Zero-point energy of ⁷Li²⁷Al⁻ from local energies

The ²Π state of ⁷Li²⁷Al⁻, not rotating and with electron spin ignored, is modelled in cm⁻¹ on the whole line by

H = −3.663 d²/dx² + V, V = 4706y² + 220y³ + 140y⁴, y = 1 − e⁻ˣ < 1.

Here x = 1.1(r − 2.839) for a bond length r in Å, and the reduced mass 5.5681 u gives the kinetic coefficient K = 3.663. V was fitted to B3LYP/def2-TZVPPD energies from 2.39 to 3.77 Å (rms error 2 cm⁻¹ about its unrounded minimum) and made to keep a single well outside that range; the rounded numbers define H.

Enclose the lowest eigenvalue E₀, and test the spectroscopic formulas for ⁷Li²⁷Al⁻ against it. All claims are about this model, not about experiment.

Bounds, including any figure marked "at least", are rounded outwards (lower ones down, upper ones up). Slacks and percentages come from the printed numbers.

Expanding, V = 4706(x² − 0.9533x³ + 0.543x⁴ + …). Perturbation theory then gives levels Y₀₀ + ωₑ(v + ½) − ωₑxₑ(v + ½)², with ωₑ = 2√(3.663·4706) = 262.587722, ωₑxₑ = 3.257691 and Dunham's constant Y₀₀ = 0.017708.

A Morse curve D(y − η)² has levels (2v + 1)√(KD)(1 − η) − K(v + ½)². With D = 4626.4 and η = −0.0006, V minus that curve is about −0.001666 − 5.552y + 79.6y² + 220y³ + 140y⁴, which is at least −0.091 (lowest at y = 0.031). So

E₀ ≥ √(3.663·4626.4)·1.0006 − 3.663/4 − 0.091 ≥ 129.25.

For A = d/dx + W(y), H = K A†A + U with U = V − KW² + K(1 − y)dW/dy, so E₀ ≥ min U. A linear W repeats the Morse comparison. A term wy² in W would cancel the 220y³ at w ≈ 0.838, and keeps U bounded below for |w| < √(140/3.663) = 6.18. Take

W = −0.47666 + 35.846y + 0.835y²,
U ≈ 130.4716 − 0.01206y − 3.921y² + 0.7225y³ + 137.4y⁴.

U has minima 130.4439 at y = −0.121 and 130.4435 at y = 0.118, so E₀ ≥ 130.443. That removes 96% of the Morse bound's slack. It is still 0.054 under the best upper bound below, 130.4965331. In an uncertified grid solution the discarded K⟨A†A⟩ accounts for 6.2×10⁻⁵ cm⁻¹, and the rest is the mean of U above the bound.

From above, take φ = exp(−35.43x − 35.9e⁻ˣ). Integrating by parts, 71.8⟨yⁿ⁺¹⟩ = (0.94 − n)⟨yⁿ⟩ + n⟨yⁿ⁻¹⟩, so ⟨y⟩ = 0.01309, ⟨y²⟩ = 0.013916636, ⟨y³⟩ = 0.00015922 and ⟨y⁴⟩ = 0.00057691. The kinetic energy is 3.663·35.43/2, and

E₀ ≤ ⟨H⟩ ≈ 64.890045 + 65.491690 + 0.035029 + 0.080767, at most 130.49754.

The local energy Hφ/φ ≈ 130.693 − 7.89y − 14.91y² + 220y³ + 140y⁴ has variance σ² = 0.77137. Also V ≥ 4640(y + 0.002)² − 1, which puts E₁ above 382.6. Temple's inequality, E₀ ≥ ⟨H⟩ − σ²/(E₁ − ⟨H⟩), then lowers ⟨H⟩ by 0.77137/(382.6 − 130.49754) ≈ 0.003060, to E₀ ≥ 130.49447.

Now multiply φ by a polynomial F(y). Any positive ψ gives Barta's bound E₀ ≥ min Hψ/ψ, which is the factorization with W = −ψ′/ψ; a linear program chooses F for it. Temple's bound uses the F of lowest energy (Ritz's). Each slack is the distance below 130.4965331, relative to the anharmonic shift |E₀ − ωₑ/2| = 0.797.

degree ≤ | Barta | slack | Temple | slack | Ritz (upper) | time
0 | 28.76 | 12800% | 130.49447 | 0.26% | 130.49754 | 200 ms
2 | 129.79 | 89% | 130.4949 | 0.20% | 130.49738 | 400 ms
4 | 130.36 | 17% | 130.496512 | 0.0026% | 130.4965380 | 500 ms
6 | 130.4918 | 0.59% | 130.4965330 | 1.3×10⁻⁵% | 130.4965331 | 900 ms
8 | 130.49628 | 0.032% | 130.4965330 | 1.3×10⁻⁵% | 130.4965331 | 1.3 s

Barta's certificate for degree ≤ 6 is F = 1 + 0.00707y + 0.02758y² − 0.2563y³ − 0.327y⁴ − 0.242y⁵. Its local energy dips to 130.49218 at y = −0.241, 130.49186 at y = −0.019 and 130.49193 at y = 0.172, while φ has an rms width of 0.12 in y. Sturm's theorem shows that neither F nor (H − 130.4918)(Fφ)/φ has a root with y ≤ 1.

Barta's bound passes Temple's for φ alone at degree 8. For ⁷Li²⁷Al⁻ the best enclosure is 130.4965330 ≤ E₀ ≤ 130.4965331 cm⁻¹. Hence ωₑ/2 = 131.294 is too high by at least 0.79, ωₑ/2 − ωₑxₑ/4 = 130.4794 is too low by at least 0.017 and ωₑ/2 − ωₑxₑ/4 + Y₀₀ = 130.497146 is too high by at least 0.00061.

Gaps and ratios use the printed bounds unless stated. Intermediate decimals and uncertified values are each rounded from full precision. The final lower bound is the table's at degree 6, and the worked certificates are lower rungs.